Quantum energy of a crystal with the Heusler structure at T = 1/8

An infinite crystal has lattice vectors (0, 2, 2), (2, 0, 2) and (2, 2, 0), with A of mass 1 at (0, 0, 0), B of mass 2 at (1, 1, 1), (3, 3, 3) and C of mass 6 at (2, 2, 2). Each pair along a unit vector n has energy ½κ(n·(u − u′))² in its displacements, with κ = 3 at distance √3 and κ = 2 at distance 2. With ħ and Boltzmann's constant 1, bound W, the excess of the quantum over the classical mean energy per mode.

Bounds are rounded outwards (lower ones down, upper ones up), and the gaps between them come from the printed numbers.

W is the mean of g = T(y coth y − 1), y = 4√x, over the eigenvalues x = ω² of D, the matrix of force constants with each row divided by the mass of its site. As a sum of 2Tx/(x + ν²) over Matsubara frequencies ν, g(x) has derivatives of alternating sign. Since (a − b)² ≤ 2a² + 2b² for each spring, x is at most twice the highest ω² of one atom with the rest clamped, so x ≤ 24.

Site A has eight springs of 3 to mass 2 and six springs of 2 to mass 6, so its own block of D has eigenvalues 12, 12, 12 and it adds to tr D² 3×12² + 8×9/2 + 6×2/3 = 472.
Each of the two sites B has four springs of 3 to mass 6, four springs of 3 to mass 1 and six springs of 2 to mass 2, so its own block of D has eigenvalues 6, 6, 6 and it adds to tr D² 3×6² + 4×3/4 + 4×9/2 + 6×1 = 135.
Site C has eight springs of 3 to mass 2 and six springs of 2 to mass 1, so its own block of D has eigenvalues 2, 2, 2 and it adds to tr D² 3×2² + 8×3/4 + 6×2/3 = 22.

For k = 0, 1, …, the moments mₖ = ⟨xᵏ⟩ begin 1, 13/2, 191/3, 1507/2, 175085/18, 4705009/36, 386550011/216, 74211475/3. The means of (24 − x)xᵏ begin 35/2, 277/3, 1549/2, 150427/18, 3699071/36, 290971285/216.

A Gauss, Radau or Lobatto rule replaces the spectrum by a few weighted nodes with the same moments up to order K, fixing none, one or both ends of x's range as nodes. The others are the roots of a polynomial that is orthogonal under the weight which vanishes at those ends. The rule integrates a Hermite interpolant of g, whose remainder has one sign, so rules with a node at 0 give lower bounds and the others upper bounds.
K = 1: Lobatto gives (35/48) g(0) + (13/48) g(24), so W ≥ 0.629.
   Gauss gives g(13/2), so W ≤ 1.150.
K = 2: Radau gives (257/764) g(0) + (507/764) g(382/39), so W ≥ 0.955.
   Radau gives 0.9346 g(554/105) + (257/3932) g(24) ≈ 0.957 + 0.152, so W ≤ 1.109.
K = 3: Lobatto gives 0.2705 g(0) + 0.7051 g(4647/554) + 0.02440 g(24) ≈ 0 + 0.9329 + 0.0567, so W ≥ 0.989.
   Gauss, from the roots of 771x² − 12228x + 30395, gives 0.6476 g(3.086) + 0.3524 g(12.77) ≈ 0.488 + 0.586, so W ≤ 1.074.
K = 4: Radau, from the roots of 91185x² − 1647249x + 5564147, gives 0.1191 g(0) + 0.6011 g(4.498) + 0.2798 g(13.57) ≈ 0 + 0.562 + 0.480, so W ≥ 1.042.
   Radau, from the roots of 543057x² − 8071521x + 18552731, gives 0.6078 g(2.842) + 0.38742 g(12.021) + 0.004813 g(24) ≈ 0.4363 + 0.6232 + 0.0112, so W ≤ 1.071.
K = 5: Lobatto, from the roots of x² − 17.550x + 56.705, gives 0.10753 g(0) + 0.59511 g(4.270) + 0.29643 g(13.28) + 0.00092683 g(24) ≈ 0 + 0.540 + 0.503 + 0.002, so W ≥ 1.045.
   Gauss, from the roots of 2649894x³ − 56725983x² + 302151230x − 349123873, gives 0.3243 g(1.600) + 0.42735 g(5.9349) + 0.24832 g(13.872) ≈ 0.1646 + 0.4671 + 0.4314, so W ≤ 1.064.

Gaps are relative to the last row's midpoint, W ≈ 1.06, and some odd K are skipped.
K | W ≥ | W ≤ | gap/W
6 | 1.0561 | 1.0628 | 0.63%
7 | 1.0574 | 1.0620 | 0.43%
8 | 1.0596 | 1.0619 | 0.22%
10 | 1.06090 | 1.06151 | 0.058%
12 | 1.06106 | 1.06134 | 0.026%
These rules and 12 exact moments took 3 s. The Wigner–Kirkwood series begins 13/3 − 6112/135 + 771584/945 − 143429632/8505 ≈ −16089, with growing terms. Over a range of T, K = 8 gives:
T | W ≥ | W ≤
1/2 | 0.732154 | 0.732158
1/4 | 0.93972 | 0.94006
1/8 | 1.0596 | 1.0619
1/16 | 1.1206 | 1.1243
1/32 | 1.1511 | 1.1556

Taking diagonal elements on B alone, with moments 1, 6, 45, 416, 82319/18, 1015109/18, …, bounds its kinetic energy per coordinate: 0.594086 ≤ ⟨p²/2m⟩ ≤ 0.594157, where classically it is 1/16.